Exactly solvable pieces for the spin-1/2 Heisenberg model on a bond-depleted body-centred cubic lattice, J = (1, 2/3)

Spins 1/2 sit on an infinite body-centred cubic lattice with 1/3 of its bonds removed. Its 3D cell has three sites (A, B1, B2), and B1(−1,0,0) is B1 shifted by (−1,0,0) cells. Each cell's eight bonds form two symmetry classes:
class 1, J₁ = 1: A–B1, A–B1(−1,0,0), A–B1(0,1,0), A–B2, A–B2(1,0,0), A–B2(0,−1,0) (making sheets)
class 2, J₂ = 2/3: B1–B1(0,0,1), B2–B2(0,0,1) (making chains)
H = Σ J Sᵢ·Sⱼ counts each bond once, with ħ = 1. Bound the ground-state energy per site, e.

Decimal bounds are rounded outwards (lower ones down, upper ones up). Gaps and percentages come from the printed numbers.

Let cₖ be the mean of ⟨S·S⟩ over class k. The classes have 2 and 2/3 bonds per site, so e = 2c₁ + (4/9)c₂. An operator inequality on a small piece, averaged over its symmetry copies, constrains c₁ and c₂ in any state. Minimizing e under such constraints gives a lower bound. A piece's sites are numbered as listed, and a sum of spins shares its letter with its quantum number.

Single bonds allow −3/4 ≤ c₁, c₂ ≤ 1/4, so e ≥ −11/6, with the optimum c = (−3/4, −3/4).

Stars.
(a) On the five-arm star {B1, A, A(1,0,0), A(0,−1,0), B1(0,0,1), B1(0,0,−1)}, K = S₂+…+S₆ and T = S₁+K give S₁·K = (1/2)T(T+1) − (1/2)K(K+1) − 3/8, with minimum −7/4 at (K, T) = (5/2, 2) (next −5/4 at (3/2, 1), then −3/4 at (1/2, 0)). Its bonds 1–2, 1–3, 1–4 (class 1) and 1–5, 1–6 (class 2) give 3c₁ + 2c₂ ≥ −7/4, which the last optimum's −15/4 violates.
(b) On the six-arm star {A, B1, B2, B1(−1,0,0), B1(0,1,0), B2(1,0,0), B2(0,−1,0)}, K = S₂+…+S₇ and T = S₁+K give S₁·K = (1/2)T(T+1) − (1/2)K(K+1) − 3/8, with minimum −2 at (K, T) = (3, 5/2) (next −3/2 at (2, 3/2), then −1 at (1, 1/2)). Its six bonds of class 1 give 6c₁ ≥ −2, which the last optimum's −9/2 violates.
By (a) and (b), e = (2/9)(3c₁ + 2c₂) + (2/9)(6c₁) ≥ −7/18 − 4/9 = −5/6, now at c = (−1/3, −3/8).

Complete multipartite pieces.
(c) On the square {A, A(1,0,0), B1, B2(1,0,0)} (opposite corners first), K = S₁+S₂, L = S₃+S₄ and T = K+L give K·L = (1/2)T(T+1) − (1/2)L(L+1) − (1/2)K(K+1), with minimum −2 at (K, L, T) = (1, 1, 0) (next −1 at (1, 1, 1)). Its four bonds of class 1 give 4c₁ ≥ −2, which the last optimum's −4/3 satisfies.
They gain nothing, as c = (−1/3, −3/8) still satisfies the one inequality kept for these pieces.

Trial states give upper bounds.
Put B1 and B2 down and A up, reversing with each step along the third axis. Then 6 of 6 and 2 of 2 bonds are antiparallel, so c = (−1/4, −1/4) and e ≤ −11/18 < −0.6111.
On each antiparallel bond, with i up and j down, now apply exp(−2iθ SˣᵢSʸⱼ), and write s = sin θ, u = cos θ. These gates commute, and a partner of spin S shortens a site's mean spin by u^(2S). Summing 2S over a site's partners gives m = 6 (A) and 5 (B1, B2). With g = uᵐ⁻¹, a gated bond's ⟨S·S⟩ is multiplied by gᵢgⱼ + s(gᵢ + gⱼ):
  c₁ = −(1/4)u⁹ − (1/4)su⁴ − (1/4)su⁵
  c₂ = −(1/4)u⁸ − (1/2)su⁴
At s = 0.2, c ≈ (−0.29928, −0.30450) and e ≤ −0.7338.

Each row keeps the pieces above it, except in the last column. Gaps run from the exact fractions above to the −0.7338 of the gated state, relative to its magnitude.
pieces added | inequalities kept for these pieces (the strongest for each left side) | e ≥ | gap | e ≥ from these and single bonds
single bonds | 4 | −1.8334 | 150% | −1.8334
stars | 7 | −0.8334 | 14% | −0.8334
complete multipartite pieces | 1 | −0.8334 | 14% | −1.3334
The last column also rests on:
  for complete multipartite pieces, e = (4/9)c₂ + (1/2)(4c₁) ≥ −1/3 − 1 = −4/3
Of the inequalities kept in all rows together, five aren't printed above, as no bound in the table needs them.

So −0.8334 ≤ e ≤ −0.7338. The gated state leaves slack 0.2432 in (a) and 0.2043 in (b). Multiplied by 2/9 and 2/9, that is 54% and 46% of the gap of 0.0996. With e ≤ −0.7338, the inequalities above force −0.334 ≤ c₁ ≤ −0.258; −0.487 ≤ c₂ ≤ −0.151. Separable pairs have c₁ ≥ −1/4, so there are entangled bonds in class 1.